A band-filling lower bound for the Hubbard model on the tetragonal lattice of chains at n = 1/2

Spin-½ electrons move on an infinite three-dimensional lattice. The bond vectors, in the lattice basis, are of two types:
  α (chains): (1,0,0), with t = 1
  β (between chains): (0,1,0), (0,0,1), with t = 0.8
Each site has six bonds.

  H = −Σ_bonds t T_ij + Σ_sites U d_i,

with T_ij = Σ_σ (c†_iσ c_jσ + h.c.), n_i = n_i↑ + n_i↓ and d_i = n_i↑ n_i↓. Here U = 2. There are n = 1/2 electrons per site, and e is the ground-state energy per site. How well does Pauli's principle for the Hubbard operators bound e?

Bounds are rounded outwards (lower ones down, upper ones up). Gaps and percentages come from the printed numbers.

All sites are equivalent, so a ground state averaged over lattice symmetries and spin rotations has ⟨n_iσ⟩ = 1/4. Split c_σ into ξ_σ = c_σ(1 − n_−σ) and η_σ = c_σ n_−σ. Their mean anticommutators are 3/4 and 1/4, with no cross term. On a site Σ_σ η†η = 2d and ξ†η = 0, so for any μ and λ, H − μN is a quadratic form in (ξ, η). Each level ε of the hopping matrix gives it the block [[ε − μ, ε − λ], [ε − λ, ε − μ + 1]]. Since 0 ≤ A†A ≤ {A, A†} for any sum A of these operators, the matching block of occupations lies between 0 and diag(3/4, 1/4). Its least energy f is the sum of the negative eigenvalues of that diagonal matrix times the form's block. They solve E² − τE + D = 0, with τ the product's trace and D its determinant. With both spins,
  e ≥ 0.5μ + 2 avg f(ε),
where avg is the mean over the levels.

The band is ε = −2 cos k₁ − 1.6 cos k₂ − 1.6 cos k₃. Let w sum the products of t over the walks of j steps from the origin to each site. By j:
    1: 1 on (−1,0,0), (1,0,0); 0.8 on (0,−1,0), (0,0,−1), (0,0,1), (0,1,0). Σw² = 4.56.
    2: 4.56 on (0,0,0); 1.6 on (−1,−1,0), (−1,0,−1), (−1,0,1), (−1,1,0), (1,−1,0), (1,0,−1), (1,0,1), (1,1,0); 1.28 on (0,−1,−1), (0,−1,1), (0,1,−1), (0,1,1); 1 on (−2,0,0), (2,0,0); 0.64 on (0,−2,0), (0,0,−2), (0,0,2), (0,2,0). Σw² = 51.4656.
    3: 10.68 on (−1,0,0), (1,0,0); 9.408 on 4 sites; 3.84 on 8 sites; 2.4 on 8 sites; 1.92 on 8 sites; 1.536 on 8 sites; 1 on (−3,0,0), (3,0,0); 0.512 on 4 sites. Σw² = 797.6256.
    4: 51.4656 on (0,0,0); 28.032 on 8 sites; 25.1904 on 4 sites; 19.36 on (−2,0,0), (2,0,0); 14.2336 on 4 sites; 7.68 on 8 sites; 6.144 on 16 sites; 3.84 on 8 sites; 3.2 on 8 sites; 2.4576 on 4 sites; 2.048 on 8 sites; 1.6384 on 8 sites; 1 on (−4,0,0), (4,0,0); 0.4096 on 4 sites. Σw² ≈ 14391.
    5: 160.528 on (−1,0,0), (1,0,0); 148.928 on 4 sites; 87.552 on 8 sites; 62.08 on 8 sites; 51.968 on 8 sites; 47.104 on 8 sites; 30.6 on (−3,0,0), (3,0,0); 18.432 on 4 sites; 15.36 on 16 sites; 12.8 on 8 sites; 12.288 on 8 sites; 8.192 on 16 sites; 6.4 on 8 sites; 5.12 on 8 sites; 4 on 8 sites; 3.2768 on 8 sites; 2.048 on 8 sites; 1.6384 on 8 sites; 1 on (−5,0,0), (5,0,0); 0.32768 on 4 sites. Σw² ≈ 283170.
The moment M_j = avg ε^j is (−1)^j w at the start, and M_2j = Σw². So M_2 = 4.56, M_4 = 51.4656, M_6 = 797.6256 and M_8 ≈ 14391, and odd ones vanish. Numbers marked ≈ are rounded from exact fractions, which the later steps use.

A site's |t| add up to 5.2, so x = ε/5.2 lies in [−1, 1], and any polynomial p(x) ≤ f there gives a bound. It suffices that p ≤ 0, p ≤ τ and p² − τp + D ≥ 0, which exact root isolation confirms. The mean of x^j is M_j/5.2^j, shown rounded where it is long.
  μ = −1, λ = −1.5: τ = ε + 1.25, D = −0.046875, p = −2.691x² + 1.306x − 0.178, and −0.5 + 2(−0.178 − 2.691 × 57/338) gives e ≥ −1.7637.
  μ = −1.8, λ = −2.2: τ = ε + 2.05, D = 0.0375ε + 0.0375, p = −1.442x⁴ + 2.28x³ − 1.059x² + 0.125x − 0.005, and −0.9 + 2(−0.005 − 1.059 × 57/338 − 1.442 × 0.070389) gives e ≥ −1.4702.
  μ = −1.5, λ = −2: τ = ε + 1.75, D = −0.046875, p = 2.411x⁶ − 2.136x⁵ − 2.964x⁴ + 3.773x³ − 1.156x² + 0.091x − 0.027, and −0.75 + 2(−0.027 − 1.156 × 57/338 − 2.964 × 0.070389 + 2.411 × 0.040344) gives e ≥ −1.4167.
For the last, with each entry rounded from its exact value:
ε | τ | D | roots | f | p
−5.2 | −3.450 | −0.047 | −3.464, 0.014 | −3.464 | −3.464
−3.9 | −2.150 | −0.047 | −2.172, 0.022 | −2.172 | −2.339
−2.6 | −0.850 | −0.047 | −0.902, 0.052 | −0.902 | −0.914
−1.3 | 0.450 | −0.047 | −0.087, 0.537 | −0.087 | −0.190
0 | 1.750 | −0.047 | −0.026, 1.776 | −0.026 | −0.027
1.3 | 3.050 | −0.047 | −0.015, 3.065 | −0.015 | −0.031
2.6 | 4.350 | −0.047 | −0.011, 4.361 | −0.011 | −0.013
3.9 | 5.650 | −0.047 | −0.008, 5.658 | −0.008 | −0.033
5.2 | 6.950 | −0.047 | −0.007, 6.957 | −0.007 | −0.008

Upper bounds come from trial states. Uncorrelated sites, filled at random so as to minimize just the on-site terms, have energy 0. A Hartree–Fock state with no appreciable local spins and about equal densities on all sites gives e ≤ −1.2435. Separate rods holding 2/3 of the bonds, in matrix-product states of bond dimension 50, give e ≤ −0.9759. A gap is the distance from a lower bound to −1.2435, relative to the energy 1.2435 gained over the uncorrelated sites.

Higher degrees use longer walks:
highest degree allowed | μ | λ | lower bound | gap | seconds
2 | −1 | −1.5 | −1.7637 | 42% | 0.2
4 | −1.8 | −2.2 | −1.4702 | 18% | 0.2
6 | −1.5 | −2 | −1.4167 | 14% | 0.2
8 | −1.39 | −1.81 | −1.3526 | 8.8% | 0.2
12 | −1.34 | −1.74 | −1.3301 | 7.0% | 0.4
16 | −1.4 | −1.79 | −1.3159 | 5.8% | 0.5
24 | −1.38 | −1.76 | −1.3088 | 5.3% | 0.8

Bounding the two parts of H separately gives −1.3850 for the free band (at degree 24) and 0 for the on-site term, a gap of 11%. The table's last row closes 54% of that. With λ = μ, so that no multiple of ξ†η = 0 is added to H − μ Σ c†c, degree 24 gives −1.3598 in place of −1.3088.

Anderson's bound instead spreads one cell of H − μN over equivalent terms of an operator h on the sites 011 101 110 111 112 211, numbered from 1, and takes its lowest level over all particle numbers. Sites are named by position, so 100 is the site at (1,0,0). The best weights, at μ = −0.95, round to
  h = −(T_14 + T_46)/2 − 1.6(T_24 + T_34 + T_45)/3 + 0.12(d_1 + d_6)/2 + 0.33(d_2 + d_3 + d_5)/3 + 1.55 d_4 − 0.02(n_1 + n_6)/2 − 0.05(n_2 + n_3 + n_5)/3 + 1.02 n_4.
With 0, 1, 2, … electrons the lowest levels are about 0.00, −0.77, −1.434, −1.436, −1.438, −1.439, −1.436, −1.39, −1.33, −1.24, −1.15, 0.87, 3.90. The proved minimum gives e ≥ −1.4388 − 0.95 × 0.5 = −1.9138. A separate certificate, not shown, has less rounded coefficients, and its own minimum over all particle numbers gives −1.9110.
Below, n varies, and new upper bounds are from mean-field states.
n | separate parts | degree 24 | cluster | upper bound
1/4 | −0.8823 | −0.8649 | −1.2759 | −0.8415
1/2 | −1.3850 | −1.3088 | −1.9110 | −1.2435
3/4 | −1.6720 | −1.4753 | −2.0155 | −1.3715
1 | −1.7668 | −1.3728 | −1.8798 | −1.2528
The cluster never beats the degree-24 bound here.

Result: −1.3088 ≤ e ≤ −1.2435, a gap of 5.3%. The lower bound comes from band filling at degree 24, by a separate certificate that is not shown.